Gap of a frustration-free condensate with 4 modes

N bosons with annihilators a, b, c, d have the Hamiltonian H/N, where H = B₁†B₁ + B₂†B₂ + B₃†B₃ + B₄†B₄ + B₅†B₅ + B₆†B₆ + B₇†B₇ and
B₁ = ab − 2ac
B₂ = ad − bc
B₃ = ad − 2c²
B₄ = b² − 2bc
B₅ = b² − 4c²
B₆ = bc − 2c²
B₇ = bd − 2cd
Bound the least nonzero level Δ as N → ∞.

All bounds are rounded outwards (lower ones down, upper ones up). The percentage width comes from the printed bounds.

H is a sum of positive terms hᵢⱼ, one for each pair of particles. On monomials in the creation operators it acts by differentiation, and is an integer matrix. It conserves n(b) + n(c) + 2n(d). Two particles: H = [[1,−2], [−2,4]] on ab,ac; H = [[2,0,−1,−4], [0,4,−2,−8], [−1,−4,6,−4], [−2,−8,−2,48]] on ad,b²,bc,c²; H = [[1,−2], [−2,4]] on bd,cd; and H = 0 on any other pair. So a pair term has norm at most 49.688.

Upper bounds. A condensate φ on which every B vanishes has zero energy. Move one boson to an eigenvector of the weighted sum of ∇B∇Bᵀ/|φ|². That state is an eigenstate of H/N up to an error of order 1/√N, so each nonzero eigenvalue x is at least Δ. A search for condensates with low x gave these examples. By amplitudes a:b:c:d,
1:0:0:0 has [[0,0,0,0], [0,1,−2,0], [0,−2,4,0], [0,0,0,2]], x²(x − 2)(x − 5) = 0, so Δ ≤ 2.
0:0:0:1 has [[2,0,0,0], [0,1,−2,0], [0,−2,4,0], [0,0,0,0]], x²(x − 2)(x − 5) = 0, so Δ ≤ 2.
8:12:6:9 has [[162,−54,−324,144], [−54,937,−1730,−48], [−324,−1730,4324,−288], [144,−48,−288,128]]/325, x²(105625x² − 1804075x + 2391238) = 0, so Δ ≤ 1.449.
1:2:1:2 has [[8,−2,−12,4], [−2,27,−50,−1], [−12,−50,124,−6], [4,−1,−6,2]]/10, x²(100x² − 1610x + 2173) = 0, so Δ ≤ 1.488.
1:4:2:8 has [[128,−16,−96,16], [−16,153,−290,−2], [−96,−290,676,−12], [16,−2,−12,2]]/85, x²(7225x² − 81515x + 117478) = 0, so Δ ≤ 1.697.

Lower bounds. H² sums products of pair terms that coincide (≥ 0), share one particle (T) or are disjoint (R ≥ 0). If T + tR ≥ κH for n particles and some fixed t, averaging over the n-subsets of N particles gives T + tR(n − 3)/(N − 3) ≥ κH(N − 2)/(n − 2). For large N the left side is at most H², so Δ ≥ κ/(n − 2). For n = 3, κ is the least generalized eigenvalue away from the zero mode. On the classes of connected states on which H acts, leaving out repeated spectra:
a²b,a²c: H = [[2,−4], [−4,8]], T = [[10,−20], [−20,40]], κ = 5
a²d,ab²,abc,ac²: H = [[4,0,−1,−4], [0,6,−4,−8], [−2,−8,11,−8], [−4,−8,−4,56]], T = [[8,4,1,−36], [4,34,−22,−56], [2,−44,109,−264], [−36,−56,−132,824]], 31κ³ − 749κ² + 4149κ − 4935 = 0, κ = 1.644
abd,acd,b³,b²c,bc²,c³: H = [[4,−4,0,−2,−4,0], [−4,10,0,0,−2,−12], [0,0,12,−4,−8,0], [−1,0,−12,16,−8,−24], [−2,−1,−24,−8,60,−12], [0,−2,0,−8,−4,144]], T = [[19,−32,12,−8,−36,144], [−32,89,48,84,−76,−1236], [2,8,120,−40,−136,192], [−4,42,−120,368,−224,−2520], [−18,−38,−408,−224,1424,−1704], [24,−206,192,−840,−568,13848]], κ = 1.121
So Δ ≥ 1.12.
For n = 4, t = 1, κ is the least generalized eigenvalue away from the zero mode. On the classes of connected states on which H acts, leaving out repeated spectra:
a³b,a³c: H = [[3,−6], [−6,12]], T + R = [[30,−60], [−60,120]], κ = 10
a³d,a²b²,a²bc,a²c²: H = [[6,0,−1,−4], [0,8,−6,−8], [−3,−12,16,−12], [−6,−8,−6,64]], T + R = [[24,8,2,−72], [12,92,−72,−96], [6,−144,300,−632], [−108,−96,−316,1792]], 26κ³ − 1193κ² + 13100κ − 31396 = 0, κ = 3.337
a²bd,a²cd,ab³,ab²c,abc²,ac³: H = [[7,−6,0,−2,−4,0], [−6,16,0,0,−2,−12], [0,0,15,−6,−8,0], [−2,0,−18,22,−12,−24], [−4,−2,−24,−12,69,−18], [0,−4,0,−8,−6,156]], T + R = [[64,−100,24,−10,−72,192], [−100,258,48,96,−74,−1440], [8,16,246,−108,−192,288], [−10,96,−324,708,−588,−2832], [−72,−74,−576,−588,2690,−3168], [64,−480,288,−944,−1056,17472]], κ = 2.898
the 9 states connected to a²d²: κ = 2.454
So Δ ≥ 1.22.

Lower bounds on Δ as n grows. Knabe's version uses only the n-particle gap ε and the pair term's norm, and the other columns are κ/(n − 2):
n | largest matrix | gap ε of H ≥ | Knabe (ε − 49.688)/(n − 2) | t = 0 | t = 1 | t = 100 | seconds
3 | 6 | 3.489 | none | 1.12 | 1.12 | 1.12 | 0.04
4 | 9 | 4.863 | none | 1.13 | 1.22 | 1.31 | 0.06
5 | 12 | 6.326 | none | 1.13 | 1.30 | 1.368 | 0.08
7 | 20 | 9.268 | none | 1.13 | 1.367 | 1.403 | 0.1
10 | 36 | 13.63 | none | 1.14 | 1.399 | 1.420 | 0.2
15 | 72 | 20.88 | none | 1.14 | 1.418 | 1.431 | 0.4
25 | 182 | 35.35 | none | 1.14 | 1.430 | 1.438 | 2

So 1.438 ≤ Δ ≤ 1.449, a width of 0.76% of the upper bound. A worst state (uncertified) at n = 25, t = 100 has mean composition 22:45:11:22%, against 20:44:11:25% for the best condensate above.